Band minimum with Rashba spin–orbit coupling, in a square lattice with plane group p4mm

A spin-½ particle in the infinite plane has H = p² + 0.6 p₁σy − 0.6 p₂σx + V, where p₁ and p₂ are the components of −i∇ along ∇x and across it (on the side of ∇y), and

V = −0.4 C₁ + 0.3 C₂ − 0.3 C₃
C₁ = cos x + cos y
C₂ = cos 2x + cos 2y
C₃ = cos 2x cos y + cos x cos 2y

Lengths are in units of a/2π and energies of (2πħ/a)²/2m, for a square of side a. Reciprocal vectors G = (h, j) have integer entries, and |G|² = h² + j². Bound its least energy E₁ over all Bloch vectors.

Bounds are rounded outwards (lower ones down, upper ones up), and squared distances are rounded up. Percentages come from the printed numbers.

Term by term V ≥ −(0.4×2 + 0.3×2 + 0.3×2) = −2, and subdividing the cell proves V ≥ v = −0.801. First bound E₀, the least energy of p² + V, whose eigenfunction is positive and so fully symmetric.

function | t = p² | mean square
f₁ = 1 | 0 | 1
f₂ = cos x + cos y | 1 | 1
f₃ = cos x cos y | 2 | 1/4
f₄ = cos 2x + cos 2y | 4 | 1
f₅ = cos 2x cos y + cos x cos 2y | 5 | 1/2
f₆ = cos 2x cos 2y | 8 | 1/4
f₇ = cos 3x + cos 3y | 9 | 1
f₈ = cos 3x cos y + cos x cos 3y | 10 | 1/2

C₁f₁ = f₂
C₂f₁ = f₄
C₃f₁ = f₅
Vf₁ = −0.4 f₂ + 0.3 f₄ − 0.3 f₅
C₁f₂ = f₁ + 2 f₃ + (1/2) f₄
C₂f₂ = (1/2) f₂ + f₅ + (1/2) f₇
C₃f₂ = f₃ + (1/2) f₄ + f₆ + (1/2) f₈
Vf₂ = −0.4 f₁ + 0.15 f₂ − 1.1 f₃ − 0.35 f₄ + 0.3 f₅ − 0.3 f₆ + 0.15 f₇ − 0.15 f₈

Orthogonal to f₁ and f₂, p² + V ≥ t + v ≥ 2 − 0.801 = 1.199. So E = −0.162 is a lower bound if the Schur complement of p² + V − E on f₁ and f₂ is nonnegative. Each other function lowers that by at most the product of its couplings over t + v − E, which leaves [[a, b], [b, c]], with
a = 0.162 − 0.09/3.361 − 0.045/4.361 ≥ 0.1249
c = 1.312 − 0.3025/1.361 − 0.1225/3.361 − 0.045/4.361 − 0.0225/7.361 − 0.0225/8.361 − 0.01125/9.361 ≥ 1.036
|b| = |−0.4 + 0.105/3.361 + 0.045/4.361| ≤ 0.3585
As a > 0 and ac ≥ b², E₀ ≥ −0.162. From above, f₁ + u f₂ has energy (−0.8 u + 1.15 u²)/(1 + u²), and u = 0.31 gives E₀ ≤ −0.125. More functions give −0.1496 ≤ E₀ ≤ −0.1495.

Without V the least energy is min [p² − 0.6 |p|] = −0.09, so E₁ ≥ −0.891. Multiplying the minimizing spinor plane wave by that eigenfunction gives E₁ ≤ E₀ − 0.09 ≤ −0.239. Completing squares, H = (p₁ + 0.3σy)² + (p₂ − 0.3σx)² − 0.18 + V. A gauge field, even a matrix one, can't bring the kinetic energy below that of the spinor's modulus, so this diamagnetic inequality gives E₁ ≥ E₀ − 0.18 ≥ −0.330. Or give a share s of p² to the spin terms and the rest to V, and add the two parts' least energies. These rows include the best of s = 0.1, 0.2, …, 0.9:

s | spin part ≥ | lattice part ≥ | E₁ ≥
0.3 | −0.300 | −0.196 | −0.496
0.5 | −0.180 | −0.246 | −0.426
0.7 | −0.129 | −0.329 | −0.458

V's symmetries, with the spin turned to match, and time reversal leave 1/8 of the zone, a triangle with corners Γ = (0, 0), X = (1/2, 0) and M = (1/2, 1/2). Keep 138 spinor waves, and use H ≥ p² − 0.6 |p| − 0.801 on the rest, with |p| ≥ |G| − max |k|, in a Schur complement at energy 0.5, to get a lower matrix. Cut the domain into cells, and let μ be the lower matrix's least eigenvalue at k, which is at most the lowest band there. For any point c, μ − |k − c|² is concave in k, so its least value at the corners bounds the whole cell. With rounded entries, eight triangles give E₁ ≥ −0.280:

corners | μ there | c | squared distance to c | least difference
Γ, (1/4, 0), (1/8, 1/8) | −0.202, −0.258, −0.251 | (0.2, 0.05) | 0.043, 0.005, 0.012 | −0.263
(1/8, 1/8), (1/4, 0), (1/4, 1/4) | −0.251, −0.258, −0.267 | (0.25, 0.14) | 0.016, 0.020, 0.013 | −0.280
(1/4, 0), (3/8, 1/8), (1/4, 1/8) | −0.258, −0.258, −0.263 | (0.29, 0.08) | 0.008, 0.010, 0.004 | −0.268
(1/4, 0), X, (3/8, 1/8) | −0.258, −0.227, −0.258 | (0.31, 0.06) | 0.008, 0.040, 0.009 | −0.267
(1/4, 1/8), (3/8, 1/8), (1/4, 1/4) | −0.263, −0.258, −0.267 | (0.29, 0.2) | 0.008, 0.013, 0.005 | −0.272
(1/4, 1/4), (3/8, 1/8), (1/2, 1/4) | −0.267, −0.258, −0.249 | (0.34, 0.25) | 0.009, 0.017, 0.026 | −0.276
(1/4, 1/4), (1/2, 1/4), M | −0.267, −0.249, −0.207 | (0.34, 0.29) | 0.010, 0.028, 0.070 | −0.277
(3/8, 1/8), X, (1/2, 1/4) | −0.258, −0.227, −0.249 | (0.42, 0.17) | 0.005, 0.036, 0.013 | −0.263

Ritz's value at about (0.239, 0.239), found by the bisection below, gives E₁ ≤ −0.266353. The slack is the distance to the best upper bound, as a share of E₀ − E₁ ≈ 0.117. Now bisect the worst cell repeatedly, each half keeping its parent's bound if that is better. Here the corner values and distances aren't rounded.

method | E₁ ≥ | slack | time
diamagnetic | −0.330 | 54% | –
sharing, s = 0.5 | −0.426 | 136% | –
one triangle | −0.331 | 55% | 21 ms
eight triangles | −0.278 | 10% | 0.2 s
30 triangles | −0.26646 | 0.091% | 0.8 s
120 triangles | −0.266355 | 0.0017% | 3.2 s

So −0.266355 ≤ E₁ ≤ −0.266353. At Γ the band is at least −0.202, so the minimum isn't there. The spin terms gain between 1.29 and 1.30 times what they do without V. At other couplings:

spin–orbit terms times | E₀ − E₁ | without V | a near-best k
0.5 | [0.027, 0.028] | 0.023 | (0.11, 0.11)
1 | [0.116, 0.117] | 0.090 | (0.24, 0.24)
1.5 | [0.275, 0.276] | 0.203 | (0.39, 0.38)